Temple's bound for He₆H₂¹³⁺ as a piece of the face-centred cubic lattice

Nuclei 1–8, of charges 2, 2, 2, 1, 1, 2, 2, 2, are fixed at (0,0,1), (1,1,1), (1,2,0), (2,0,1), (2,2,1), (3,0,0), (3,1,1) and (4,2,1), in units of 0.6/√2. An electron in ℝ³, at distances r₁, …, r₈ from them, has H = −½Δ − 2/r₁ − 2/r₂ − 2/r₃ − 1/r₄ − 1/r₅ − 2/r₆ − 2/r₇ − 2/r₈ in atomic units. We enclose its ground energy E from a trial function's mean ⟨H⟩ and variance σ².

Bounds are rounded outwards (lower ones down, upper ones up), and gaps come from the printed numbers. Each basis's ⟨H⟩ and Eckart's numerator are rounded up, and ρ and Eckart's denominator down.

The point group C₂ makes the sites within {1,8}, {2,7}, {3,6} and {4,5} equivalent. The distances, which the sums use unrounded, are
site | to 1 | to 2 | to 3 | to 4 | to 5 | to 6 | to 7 | to 8 | others' charge/distance, summed | ⟨H⟩ in its 1s orbital
1 | 0 | 0.6 | 1.04 | 0.849 | 1.2 | 1.34 | 1.34 | 1.90 | 11.3 | −12.4
2 | 0.6 | 0 | 0.6 | 0.6 | 0.6 | 1.04 | 0.849 | 1.34 | 15.8 | −15.4
3 | 1.04 | 0.6 | 0 | 1.04 | 0.6 | 1.2 | 1.04 | 1.34 | 13.0 | −13.7
4 | 0.849 | 0.6 | 1.04 | 0 | 0.849 | 0.6 | 0.6 | 1.2 | 17.1 | −10.8

The ground state has no node, so the group leaves it unchanged, and all trial functions below are invariant too. If ρ is at most the next level of that symmetry, then ⟨(H−E)(H−ρ)⟩ ≥ 0, so E ≥ ⟨H⟩ − σ²/(ρ − ⟨H⟩) once ⟨H⟩ < ρ. Birman–Schwinger with N Sturmian shells on each of the 8 sites and a bounded tail certifies these floors under the first three such levels:
N | lowest | second | third | time
2 | −21.1 | −18.4 | −17.4 | 90 ms
4 | −18.4 | −12.7 | −11.8 | 0.1 s
6 | −18.2 | −12.3 | −11.3 | 0.4 s
8 | −18.2 | −12.2 | −11.2 | 2.4 s
9 | −18.14 | −12.18 | −11.12 | 4.9 s
So take ρ = −12.2.

As a first trial function u, add up
−e^(−rᵢ²) + 2e^(−8rᵢ²) for i = 1,8;
3e^(−rᵢ²) + 10e^(−8rᵢ²) for i = 2,7;
4e^(−8rᵢ²) for i = 3,6;
5e^(−8rᵢ²) for i = 4,5.
With T = −½Δ and V = T − H, normalized u has ⟨T⟩ = 3.51, ⟨V⟩ = 21.06, ‖Tu‖² = 38.7, 2⟨Tu,Vu⟩ = 194.4 and ⟨V²⟩ = 482.2. So ⟨H⟩ is in [−17.56, −17.55] and σ² = ‖Hu‖² − ⟨H⟩² ≈ 38.7 − 194.4 + 482.2 − 308.3, from unrounded integrals, is at most 18.3, which gives E ≥ −17.56 − 18.3/5.35 ≥ −21.0.

Now give each site Gaussians with exponents 0.2×2.5ʲ, j = 0–31 for s, 1–10 for p, 1–6 for d and 2–4 for f, and keep their combinations of that symmetry; the interval integrals take 65 s. Temple uses the Ritz vector, and Lehmann's bound is Temple's maximized over the basis, which grows in j or in angular momentum, whichever gives the smaller σ². The split is the percentage of σ² within 0.04 of a site, from 0.04 to 0.4, and beyond 0.4 (uncertified).
basis | size | ⟨H⟩ | σ² ≤ | split | Temple | Lehmann | its gap/(−E)
s, j≤3 | 16 | −17.76 | 15.7 | 34/52/14 | −20.6 | −20.3 | 14%
s, j≤6 | 28 | −17.95 | 8.09 | 63/26/11 | −19.4 | −19.3 | 7.4%
s, j≤10 | 44 | −17.962 | 3.33 | 32/42/26 | −18.54 | −18.47 | 2.8%
sp, j≤10 | 164 | −18.122 | 1.18 | 88/7/5 | −18.33 | −18.32 | 1.1%
sp, j≤15 | 184 | −18.1227 | 0.242 | 47/32/21 | −18.164 | −18.160 | 0.21%
spd, j≤15 | 304 | −18.1264 | 0.113 | 97/2/1 | −18.146 | −18.145 | 0.10%
spd, j≤20 | 324 | −18.12643 | 0.0148 | 75/15/10 | −18.1290 | −18.1289 | 0.014%
spd, j≤25 | 344 | −18.126439 | 0.00489 | 26/45/29 | −18.12727 | −18.12716 | 0.0040%
spdf, j≤25 | 428 | −18.126479 | 0.00178 | 65/26/9 | −18.12678 | −18.12677 | 0.0016%
spdf, j≤31 | 452 | −18.126479 | 0.000730 | 15/63/22 | −18.12661 | −18.12660 | 0.00067%
In the last row Temple's bound is 0.000730/5.93 ≈ 0.00012 under ⟨H⟩, and beats the Sturmian floor −18.14.

Raising the top exponent from 186265 to 1.8×10⁷ divides σ² by 7.6 and lifts Temple's bound by 0.017, while the unrounded ⟨H⟩ moves by 2×10⁻⁸. A missing cusp costs variance in proportion to (charge × ψ)² at the site. The best ψ has |ψ| = 0.40 at {1,8}, |ψ| = 1.5 at {2,7}, |ψ| = 0.78 at {3,6} and |ψ| = 0.93 at {4,5}, which, counting every site, predicts shares of 5%, 69%, 19% and 7% (rounded to total 100%); within 0.04 of the sites, the row spd, j≤15 has 5%, 70%, 19% and 6% (rounded to total 100%).

Leaving out some of the 452 functions moves the two unrounded bounds as follows:
left out | ⟨H⟩ rises by | Lehmann falls by
j>10 | 2.1×10⁻⁵ | 0.17
exponents up to 0.5 | 3.0×10⁻⁷ | 1.4×10⁻⁶
p | 0.0021 | 0.024
d | 0.0018 | 0.0084
f | 4.0×10⁻⁵ | 0.00039
those on {1,8} | 0.0047 | 0.015
those on {2,7} | 0.066 | 0.36
those on {3,6} | 0.018 | 0.026
those on {4,5} | 0.0070 | 0.14

The second level's floor from N = 2, −18.4, is under E itself and can't serve as ρ. With ρ = −12.7 from N = 4, Temple's last gap would be 0.00013 in place of 0.00012. Ignoring symmetry, ρ couldn't exceed the first excited level, about −15.01 (uncertified), which would widen the gap at least 1.9-fold. Lehmann's method with two levels under ρ = −11.2 gives E ≥ −18.12658. Its floor for the second level of this symmetry, with the second Ritz value, puts that level in [−12.15206, −12.15122], which is [5.97441, 5.97536] above E. By Eckart's inequality, at most (⟨H⟩ − E)/(ρ − E) ≤ 0.00011/5.92 ≤ 1.9×10⁻⁵ of the last Ritz vector's squared norm lies outside the true state. Altogether −18.12658 ≤ E ≤ −18.126479.